Three-index conditions on a few orbitals: 3-hydroxycyclopropene (C₃H₄O), (6e, 6o)

The model geometry is C1, with these bond lengths in Å: C1–C2 1.30; C1–C3 1.49; C2–C3 1.49; C3–O 1.40; C1–H1 1.06; C2–H2 1.06; C3–H3 1.09; O–H4 0.96. Angles: O–C3–C1 120°, H3–C3–C1 121°, H1–C1–C3 146°, H2–C2–C3 145°, H4–O–C3 110°. Dihedrals: O–C3–C1–C2 −104°, C2–C3–C1–H1 177°, H3–C3–C1–C2 107°, H2–C2–C3–C1 −177°, H4–O–C3–C1 −77°. H is the Coulomb Hamiltonian of 6 electrons in the 6 natural orbitals of a singlet CASSCF/def2-SVP solution, with 12 inner orbitals kept full. This finite model is defined by its integrals in double precision, and its lower bounds say nothing about the continuum.

Orbitals (main atomic weights):
1: σ(C1–H1, C2–H2); H1 1s 22%, H2 1s 21%, C1 2p 18%
2: σ(C1–H1, C2–H2); H2 1s 22%, H1 1s 21%, C2 2p 19%
3: mixed; C1 2p 48%, C2 2p 48%
4: mixed; C2 2p 50%, C1 2p 50%
5: σ*(C1–H1, C2–H2); H1 1s 27%, H2 1s 27%, C1/C2 2s 25%
6: σ*(C1–H1, C2–H2); H2 1s 28%, H1 1s 27%, C1/C2 2p 22%

The determinant Φ with occupations |222000⟩ lies at −190.5394 hartree. E is H's lowest singlet eigenvalue, in millihartree (mEh) from there, and −E will be called the correlation energy. On which orbitals must T1 and T2′ be imposed to mend the DQG lower bound?

Energy bounds are rounded outwards (lower ones down, upper ones up). The gaps and percentages that follow come from the printed numbers.

⟨H⟩ is linear in the one- and two-electron density matrices (the moments), so its minimum under conditions that every state obeys is a lower bound, here certified in interval arithmetic. The minimizing moments are called the optimum. With annihilators a, occupations n = a†a and their total N, ⟨B†B⟩ ≥ 0 for any linear combination B of monomials aa (D), a†a† (Q) or a†a (G). For aaa (T1) or a†aa (T2), the three-electron terms cancel in ⟨B†B + BB†⟩ ≥ 0. T2′ is ⟨B†B + CC†⟩ ≥ 0, where C is of type a†aa and B adds single annihilators to it. The moments are spin-invariant, and obey the sum rules ⟨X(N − 6)⟩ = ⟨XS_z⟩ = 0 for X = 1 or a†a.

Full CI (175 singlet functions) gives a state Ψ with the leading weights |222000⟩ 0.945, |220200⟩ 0.036, |112011⟩ 0.0068, |211110⟩ 0.0021, |121101⟩ 0.0020, |022020⟩ 0.0020 and occupations 1.983, 1.983, 1.923, 0.078, 0.017, 0.016. Ψ proves E ≤ −61.6691 and is numerically exact, so a lower bound's gap to that is its own slack. DQG gives E ≥ −66.05 in 0.08 s, a gap of 4.3809 mEh, or 7.1% of the correlation energy.

Restricted to k orbitals, T1 and T2′ are matrices with one row for each operator, or k(2k² − k + 1) spin-adapted rows. The DQG optimum, with (uncertified) occupations 1.982, 1.981, 1.918, 0.082, 0.019, 0.018, violates them by over 10⁻⁵ on 5 of the 15 pairs, 16 of the 20 triples and 15 of the 15 quadruples of orbitals. An eigenvalue is the least value of a condition's mean square over B with coefficients of norm 1. Each line below adds the conditions on one of the most violated sets to DQG, or on all sets of a size at once, as separate matrices.
orbitals | rows | lowest eigenvalue | E ≥ | DQG gap closed
{1,4} | 14 | −0.0017 | −65.98 | 1.6%
{5,6} | 14 | −0.00084 | −66.03 | 0.5%
{1,3,4} | 48 | −0.0021 | −65.84 | 4.8%
{1,2,4} | 48 | −0.0019 | −65.85 | 4.6%
{3,4,6} | 48 | −0.0019 | −65.90 | 3.4%
{2,3,4,5} | 116 | −0.0048 | −64.99 | 24%
{1,3,4,6} | 116 | −0.0044 | −65.02 | 24%
{2,3,4,6} | 116 | −0.0023 | −65.65 | 9.1%
{1,2,3,4} | 116 | −0.0022 | −65.15 | 21%
all pairs | 210 | – | −65.89 | 3.7%
all triples | 960 | – | −65.35 | 16%
all quadruples | 1740 | – | −63.506 | 58%

Now grow the best of those quadruples, 2 [σ(C1–H1, C2–H2)], 3, 4 [mixed] and 5 [σ*(C1–H1, C2–H2)], by adding each time the orbital that exposes the lowest eigenvalue. The DQG optimum violates T1 on the set. Take B₁ = a₅↑a₃↓a₃↑ and B₂ = a₄↑a₃↑a₂↓ (braces are anticommutators).
rounded mean of | Ψ | DQG
{B₁†, B₁} = n₃↑n₃↓n₅↑ + (1−n₃↑)(1−n₃↓)(1−n₅↑) = 1 − n₃↑ − n₃↓ − n₅↑ + n₃↑n₃↓ + n₃↑n₅↑ + n₃↓n₅↑ | 0.0431 | 0.0437
{B₂†, B₂} = n₂↓n₃↑n₄↑ + (1−n₂↓)(1−n₃↑)(1−n₄↑) | 0.0014 | 0.0004
{B₁†, B₂} = −[n₃↑ + (1−n₃↑)]a†₃↓a†₅↑a₄↑a₂↓ = −a†₃↓a†₅↑a₄↑a₂↓ | 0.0057 | 0.0092
In the last column the cross term's size exceeds the Cauchy–Schwarz limit √(0.0437×0.0004) = 0.0042. For B = B₁ − 4B₂, ⟨B†B + BB†⟩ = 0.0437 + 16×0.0004 − 8×0.0092 = −0.0235, against 0.0199 in Ψ.
The DQG optimum violates T2′ on the set. Take B₁ = a†₅↓a₄↑a₂↑ and B₂ = a†₄↓a₄↑a₃↑.
rounded mean of | Ψ | DQG
{B₁†, B₁} = n₂↑n₄↑(1−n₅↓) + (1−n₂↑)(1−n₄↑)n₅↓ = n₅↓ + n₂↑n₄↑ − n₂↑n₅↓ − n₄↑n₅↓ | 0.0406 | 0.0409
{B₂†, B₂} = n₃↑n₄↑(1−n₄↓) + (1−n₃↑)(1−n₄↑)n₄↓ | 0.0016 | 0.0002
{B₁†, B₂} = −[n₄↑ + (1−n₄↑)]a†₂↑a†₄↓a₅↓a₃↑ = −a†₂↑a†₄↓a₅↓a₃↑ | 0.0057 | 0.0092
In the last column the cross term's size exceeds the Cauchy–Schwarz limit √(0.0409×0.0002) = 0.0029. For B = B₁ − 3B₂, ⟨B†B + BB†⟩ = 0.0409 + 9×0.0002 − 6×0.0092 = −0.0125, against 0.0208 in Ψ. With 116 rows on {2,3,4,5} (0.1 s), E ≥ −64.99: 24% of the DQG gap is closed.

Adding orbital 1 or 6 would expose an eigenvalue of −0.0022 or −0.0026, so 6 [σ*(C1–H1, C2–H2)] is next. The previous optimum violates T1 on the enlarged set. Take B₁ = a₆↓a₆↑a₂↑ and B₂ = a₅↓a₅↑a₂↑.
rounded mean of | Ψ | optimum
{B₁†, B₁} = n₂↑n₆↑n₆↓ + (1−n₂↑)(1−n₆↑)(1−n₆↓) = 1 − n₂↑ − n₆↑ − n₆↓ + n₂↑n₆↑ + n₂↑n₆↓ + n₆↑n₆↓ | 0.0046 | 0.0032
{B₂†, B₂} = n₂↑n₅↑n₅↓ + (1−n₂↑)(1−n₅↑)(1−n₅↓) | 0.0042 | 0.0031
{B₁†, B₂} = [n₂↑ + (1−n₂↑)]a†₆↑a†₆↓a₅↓a₅↑ = a†₆↑a†₆↓a₅↓a₅↑ | 0.0035 | 0.0037
In the last column the cross term's size exceeds the Cauchy–Schwarz limit √(0.0032×0.0031) = 0.0031. For B = B₁ − B₂, ⟨B†B + BB†⟩ = 0.0032 + 0.0031 − 2×0.0037 = −0.0011, against 0.0018 in Ψ.
The previous optimum violates T2′ on the enlarged set. Take B₁ = a†₅↓a₆↑a₄↑ and B₂ = a†₆↓a₅↑a₄↑.
rounded mean of | Ψ | optimum
{B₁†, B₁} = n₄↑(1−n₅↓)n₆↑ + (1−n₄↑)n₅↓(1−n₆↑) = n₅↓ − n₄↑n₅↓ + n₄↑n₆↑ − n₅↓n₆↑ | 0.0038 | 0.0032
{B₂†, B₂} = n₄↑n₅↑(1−n₆↓) + (1−n₄↑)(1−n₅↑)n₆↓ | 0.0034 | 0.0014
{B₁†, B₂} = −[n₄↑ + (1−n₄↑)]a†₆↑a†₆↓a₅↓a₅↑ = −a†₆↑a†₆↓a₅↓a₅↑ | −0.0035 | −0.0037
In the last column the cross term's size exceeds the Cauchy–Schwarz limit √(0.0032×0.0014) = 0.0021. For B = B₁ + B₂, ⟨B†B + BB†⟩ = 0.0032 + 0.0014 − 2×0.0037 = −0.0028, against 0.0002 in Ψ. With 230 rows on {2,3,4,5,6} (0.3 s), E ≥ −64.48: 36% of the DQG gap is closed.

Orbital 1 [σ(C1–H1, C2–H2)] comes last. The previous optimum violates T1 on the enlarged set. Take B₁ = a₅↓a₃↑a₁↑ and B₂ = a₆↓a₃↑a₂↑.
rounded mean of | Ψ | optimum
{B₁†, B₁} = n₁↑n₃↑n₅↓ + (1−n₁↑)(1−n₃↑)(1−n₅↓) = 1 − n₁↑ − n₃↑ − n₅↓ + n₁↑n₃↑ + n₁↑n₅↓ + n₃↑n₅↓ | 0.0042 | 0.0038
{B₂†, B₂} = n₂↑n₃↑n₆↓ + (1−n₂↑)(1−n₃↑)(1−n₆↓) | 0.0039 | 0.0022
{B₁†, B₂} = [n₃↑ + (1−n₃↑)]a†₁↑a†₅↓a₆↓a₂↑ = a†₁↑a†₅↓a₆↓a₂↑ | −0.0039 | −0.0035
In the last column the cross term's size exceeds the Cauchy–Schwarz limit √(0.0038×0.0022) = 0.0029. For B = B₁ + B₂, ⟨B†B + BB†⟩ = 0.0038 + 0.0022 − 2×0.0035 = −0.0010, against 0.0003 in Ψ.
The previous optimum violates T2′ on the enlarged set. Take B₁ = a†₂↓a₃↑a₁↑ and B₂ = a†₁↓a₃↑a₂↑.
rounded mean of | Ψ | optimum
{B₁†, B₁} = n₁↑(1−n₂↓)n₃↑ + (1−n₁↑)n₂↓(1−n₃↑) = n₂↓ − n₁↑n₂↓ + n₁↑n₃↑ − n₂↓n₃↑ | 0.0039 | 0.0034
{B₂†, B₂} = (1−n₁↓)n₂↑n₃↑ + n₁↓(1−n₂↑)(1−n₃↑) | 0.0038 | 0.0022
{B₁†, B₂} = −[n₃↑ + (1−n₃↑)]a†₁↑a†₁↓a₂↓a₂↑ = −a†₁↑a†₁↓a₂↓a₂↑ | −0.0038 | −0.0037
In the last column the cross term's size exceeds the Cauchy–Schwarz limit √(0.0034×0.0022) = 0.0027. For B = B₁ + B₂, ⟨B†B + BB†⟩ = 0.0034 + 0.0022 − 2×0.0037 = −0.0018, against 0.0001 in Ψ. With 402 rows on {1,2,3,4,5,6} (1.1 s), E ≥ −61.7040: 99.2% of the DQG gap is closed, and 0.0349 mEh (0.057% of the correlation energy) is left.

Leaving one orbital out loses part of the full gain, from DQG to T1 and T2′ on all orbitals:
orbital | occupation in Ψ | E ≥ | share of the full gain lost
1 [σ(C1–H1, C2–H2)] | 1.983 | −64.48 | 64%
2 [σ(C1–H1, C2–H2)] | 1.983 | −64.53 | 65%
3 [mixed] | 1.923 | −64.50 | 64%
4 [mixed] | 0.078 | −64.73 | 70%
5 [σ*(C1–H1, C2–H2)] | 0.017 | −64.09 | 55%
6 [σ*(C1–H1, C2–H2)] | 0.016 | −64.09 | 55%